Temple's inequality for a quartic-plus-sextic potential on the line

(a) A particle on the line has H = −d²/dx² + V with V = 2x⁶ − x⁴/2 (ħ²/2m = 1). E₀ is its lowest energy. Enclose E₀ from the mean and variance of H in simple states, with a proved bound on the next level.
(b) E₀ is its lowest energy among odd states. The rest is as in (a).

Bounds are rounded outwards (lower ones down, upper ones up), and energy variances are rounded up. Gaps and percentages come from the rounded numbers as printed.

(a) The ground state has no node, so work among even states. By symmetry all formulas are written for x > 0.

Let E₁ be the next level in this sector. The harmonic potential V₀ = 4x² has levels eₙ = 2(4n + 1). Since
  V − V₀ + 21/8 = 2x⁶ − x⁴/2 − 4x² + 21/8 = (x² − 1)²(2x² + 3/2) + 2(x² − 3/4)² ≥ 0
min–max gives E₁ ≥ 10 − 21/8 = 59/8.

If E₁ ≥ ρ, then (H − E₀)(H − ρ) ≥ 0, so a state of mean energy η < ρ and variance σ² gives Temple's bounds η − σ²/(ρ − η) ≤ E₀ ≤ η. Take ρ = 59/8.

For ψ = φ = e^(−5x²/4), (H − 5/2)ψ = (2x⁶ − x⁴/2 − 25x²/4)φ. Averaging over the normalized φ², ⟨xⁿ⁺²⟩/⟨xⁿ⟩ = (n + 1)/5, so ⟨x²⟩ = 1/5, ⟨x⁴⟩ = 3/25, ⟨x⁶⟩ = 3/25, ⟨x⁸⟩ = 21/125, ⟨x¹⁰⟩ = 189/625 and ⟨x¹²⟩ = 2079/3125. Then
  (ψ, (H − 5/2)ψ) = ⟨2x⁶ − x⁴/2 − 25x²/4⟩ = 6/25 − 3/50 − 5/4 = −107/100
  ‖(H − 5/2)ψ‖² = ⟨4x¹² − 2x¹⁰ − 99x⁸/4 + 25x⁶/4 + 625x⁴/16⟩ = 8316/3125 − 378/625 − 2079/500 + 3/4 + 75/16 = 166791/50000
so η = 5/2 − 107/100 = 143/100 and σ² = 166791/50000 − (107/100)² < 2.2. Thus E₀ ≥ 143/100 − 2.2/(59/8 − 143/100) > 1.05.

So 1.05 ≤ E₀ ≤ 1.43, a gap of 30% of the zero-point energy (1.28). Numerically (uncertified) E₀ ≈ 1.271. On the same scale the lower bound misses it by 17%, and the upper by 12%. With the numerical E₁ ≈ 10.31 for ρ, this state would give about 1.182 (uncertified).

(b) Writing ψ = xf(|x|) makes f a radial function in 3 dimensions, with ∇²f = f″ + 2f′/x and weight x². Below, x stands for |x|.

The harmonic potential V₀ = 9x² has levels eₙ = 3(4n + 3). Since
  V − V₀ + 49/6 = 2x⁶ − x⁴/2 − 9x² + 49/6 = (x² − 4/3)²(2x² + 10/3) + (3/2)(x² − 11/9)² ≥ 0
min–max gives E₁ ≥ 21 − 49/6 = 77/6.

Take ρ = 77/6.

For f = φ = e^(−3x²/2), (H − 9)f = (2x⁶ − x⁴/2 − 9x²)φ. Averaging over the normalized φ², ⟨xⁿ⁺²⟩/⟨xⁿ⟩ = (n + 3)/6, so ⟨x²⟩ = 1/2, ⟨x⁴⟩ = 5/12, ⟨x⁶⟩ = 35/72, ⟨x⁸⟩ = 35/48, ⟨x¹⁰⟩ = 385/288 and ⟨x¹²⟩ = 5005/1728. Then
  (f, (H − 9)f) = ⟨2x⁶ − x⁴/2 − 9x²⟩ = 35/36 − 5/24 − 9/2 = −269/72
  ‖(H − 9)f‖² = ⟨4x¹² − 2x¹⁰ − 143x⁸/4 + 9x⁶ + 81x⁴⟩ = 5005/432 − 385/144 − 5005/192 + 35/8 + 135/4 = 36235/1728
so η = 9 − 269/72 = 379/72 and σ² = 36235/1728 − (269/72)² = 4543/648. Thus E₀ ≥ 379/72 − (4543/648)/(77/6 − 379/72) = 56737/13080 > 4.33.

So 4.33 ≤ E₀ ≤ 5.27, a gap of 19% of the height above the bottom of the well (4.88). Numerically (uncertified) E₀ ≈ 4.874. On the same scale the lower bound misses it by 11%, and the upper by 8.1%. With the numerical E₁ ≈ 17.09 for ρ, this state would give about 4.671 (uncertified).